One electron in NH₄¹⁰⁺, with neighbouring nuclei 0.8 bohr apart

Nuclei of charges 1, 1, 7, 1 and 1 are fixed in that order on a line, 0.8 bohr apart. In atomic units and in the continuum, an electron has h = −∇²/2 − Σ Zₖ/rₖ. Bound its lowest level E.

Final and intermediate bounds are rounded outwards (lower ones down, upper ones up), with their coefficients rounded in the safe direction. Gaps come from the printed bounds.

1. The united atom. With kinetic shares 1/11, 1/11, 7/11, 1/11, 1/11, h is an average of atoms of charge 11, so E ≥ −11²/2 = −60.5.

2. One function on each nucleus. With K = (κ² − ∇²)/2, each 1/rₖ is K/κ on e^(−κrₖ) and at most K/(2κ) on its K-orthogonal complement (Coulomb Sturmians). In K's inner product their normalized overlap is S = (1 + κd)e^(−κd) at distance d. So h's nth level is at least −κ²/2 if Σ Zₖ + λₙ ≤ 2κ, where λₙ is the nth largest eigenvalue of SₖₗZₗ.
At κ = 9.01, S is at most 0.0061 (d = 0.8), 0.0001 (d = 1.6), 0.0001 (d = 2.4) and 0.0001 (d = 3.2), and λ₁ is at most the largest row sum with the weights 0.01, 0.01, 1, 0.01, 0.01:
nuclei 1 and 5: 1 + (0.01·0.0061 + 7·0.0001 + 0.01·0.0001 + 0.01·0.0001)/0.01 ≤ 1.077
nuclei 2 and 4: 1 + (7.01·0.0061 + 0.01·0.0001 + 0.01·0.0001)/0.01 ≤ 5.277
nucleus 3: 7 + 0.02·0.0061 + 0.02·0.0001 ≤ 7.001
As 11 + 7.001 ≤ 2·9.01, E ≥ −9.01²/2 ≥ −40.60.

3. A ball around each nucleus. For any vector field F, −∇² ≥ div F − F². Take F outward, of size Z(1 − x²) with x = r/a, in disjoint balls of radius a, and zero outside. In a ball that leaves the potential −W, with W ≤ Z²(1 − x²)²/2 + 2Zx/a + Σ Zₖ/(dₖ − ax), summed over the other nuclei at distances dₖ. That sum is convex, so it lies below its chord. The resulting quartic is convex for x ≥ 0.6, and below that x² − x⁴/2 ≥ 0.82x². Outside the balls the attraction is harmonic, so it peaks on a surface, where it's below W. Hence E ≥ −max W.
Nuclei 1 and 5, a = 0.24: the chord runs from 1/0.8 + 7/1.6 + 1/2.4 + 1/3.2 ≤ 6.355 to 1/0.56 + 7/1.36 + 1/2.16 + 1/2.96 ≤ 7.734, so
W ≤ 6.855 + 9.713x − x² + x⁴/2 ≤ max(6.855 + 0.6·9.713 − 0.36·0.82, 16.068) ≤ 16.07.
Nuclei 2 and 4, a = 0.24: the chord runs from 8/0.8 + 1/1.6 + 1/2.4 ≤ 11.05 to 8/0.56 + 1/1.36 + 1/2.16 ≤ 15.49, so
W ≤ 11.55 + 12.78x − x² + x⁴/2 ≤ max(11.55 + 0.6·12.78 − 0.36·0.82, 23.83) = 23.83.
Nucleus 3, a = 0.56: the chord runs from 2/0.8 + 2/1.6 = 3.75 to 2/0.24 + 2/1.04 ≤ 10.26, so
W ≤ 28.25 + 31.51x − 49x² + 49x⁴/2 ≤ max(28.25 + 31.51²/(4·40.18), 35.26) = 35.26.
So E ≥ −35.26.

4. A trial state. Put e^(−s) at nucleus 3, with s = 7r. Its kinetic energy is (1/2)·7², and its potential is 7·v(s), with v = 1/s − (1/s + 1)e^(−2s).
Charge 7 at the centre: v = 1.
Charge 2 at distance 0.8: s = 5.6 and v ≥ 0.17855.
Charge 2 at distance 1.6: s = 11.2 and v ≥ 0.089285.
So E ≤ (1/2)·7² − 7·(7 + 2·0.17855 + 2·0.089285) ≤ −28.24.

Result: −35.26 ≤ E ≤ −28.24. Relative to the trial state's total binding, 28.24, the gaps are 114% (united atom), 43.8% (Sturmians) and 24.9% (balls). The nuclei repel by 16/0.8 + 15/1.6 + 2/2.4 + 1/3.2 ≥ 30.52, so the total is at least −4.74, above the −49/2 of separated nuclei.

Second case. Nuclei of charges 1, 1, 7, 1 and 1 are fixed in that order on a line, 1.2 bohr apart.

1. The united atom. As in the last case.

2. A ball around each nucleus.
Nuclei 1 and 5, a = 0.36: the chord runs from 1/1.2 + 7/2.4 + 1/3.6 + 1/4.8 ≤ 4.237 to 1/0.84 + 7/2.04 + 1/3.24 + 1/4.44 ≤ 5.156, so
W ≤ 4.737 + 6.475x − x² + x⁴/2 ≤ max(4.737 + 0.6·6.475 − 0.36·0.82, 10.712) ≤ 10.72.
Nuclei 2 and 4, a = 0.36: the chord runs from 8/1.2 + 1/2.4 + 1/3.6 ≤ 7.362 to 8/0.84 + 1/2.04 + 1/3.24 ≤ 10.33, so
W ≤ 7.862 + 8.524x − x² + x⁴/2 ≤ max(7.862 + 0.6·8.524 − 0.36·0.82, 15.886) ≤ 15.89.
Nucleus 3, a = 0.84: the chord runs from 2/1.2 + 2/2.4 = 2.5 to 2/0.36 + 2/1.56 ≤ 6.838, so
W ≤ 27 + 21.01x − 49x² + 49x⁴/2 ≤ max(27 + 21.01²/(4·40.18), 23.51) ≤ 29.75.
So E ≥ −29.75.

3. A trial state. Put e^(−s) at nucleus 3, with s = 7r. Its kinetic energy is (1/2)·7², and its potential is 7·v(s), with v = 1/s − (1/s + 1)e^(−2s).
Charge 7 at the centre: v = 1.
Charge 2 at distance 1.2: s = 8.4 and v ≥ 0.11904.
Charge 2 at distance 2.4: s = 16.8 and v ≥ 0.059523.
So E ≤ (1/2)·7² − 7·(7 + 2·0.11904 + 2·0.059523) ≤ −26.99.

Result: −29.75 ≤ E ≤ −26.99. Relative to the trial state's total binding, 26.99, the gaps are 124% (united atom) and 10.2% (balls). The nuclei repel by 16/1.2 + 15/2.4 + 2/3.6 + 1/4.8 ≥ 20.34, so the total is at least −9.41, above the −49/2 of separated nuclei.

Third case. Nuclei of charges 1, 1, 7, 1 and 1 are fixed in that order on a line, 2 bohr apart.

1. The united atom. As in the last case.

2. A ball around each nucleus.
Nuclei 1 and 5, a = 0.6: the chord runs from 1/2 + 7/4 + 1/6 + 1/8 ≤ 2.542 to 1/1.4 + 7/3.4 + 1/5.4 + 1/7.4 ≤ 3.094, so
W ≤ 3.042 + 3.886x − x² + x⁴/2 ≤ max(3.042 + 0.6·3.886 − 0.36·0.82, 6.428) ≤ 6.43.
Nuclei 2 and 4, a = 0.6: the chord runs from 8/2 + 1/4 + 1/6 ≤ 4.417 to 8/1.4 + 1/3.4 + 1/5.4 ≤ 6.194, so
W ≤ 4.917 + 5.111x − x² + x⁴/2 ≤ max(4.917 + 0.6·5.111 − 0.36·0.82, 9.528) ≤ 9.53.
Nucleus 3, a = 1.4: the chord runs from 2/2 + 2/4 = 1.5 to 2/0.6 + 2/2.6 ≤ 4.103, so
W ≤ 26 + 12.61x − 49x² + 49x⁴/2 ≤ max(26 + 12.61²/(4·40.18), 14.11) ≤ 26.99.
So E ≥ −26.99.

3. A trial state. Put e^(−s) at nucleus 3, with s = 7r. Its kinetic energy is (1/2)·7², and its potential is 7·v(s), with v = 1/s − (1/s + 1)e^(−2s).
Charge 7 at the centre: v = 1.
Charge 2 at distance 2: s = 14 and v ≥ 0.071428.
Charge 2 at distance 4: s = 28 and v ≥ 0.035714.
So E ≤ (1/2)·7² − 7·(7 + 2·0.071428 + 2·0.035714) ≤ −25.99.

Result: −26.99 ≤ E ≤ −25.99. Relative to the trial state's total binding, 25.99, the gaps are 133% (united atom) and 3.8% (balls). The nuclei repel by 16/2 + 15/4 + 2/6 + 1/8 ≥ 12.20, so the total is at least −14.79, above the −49/2 of separated nuclei.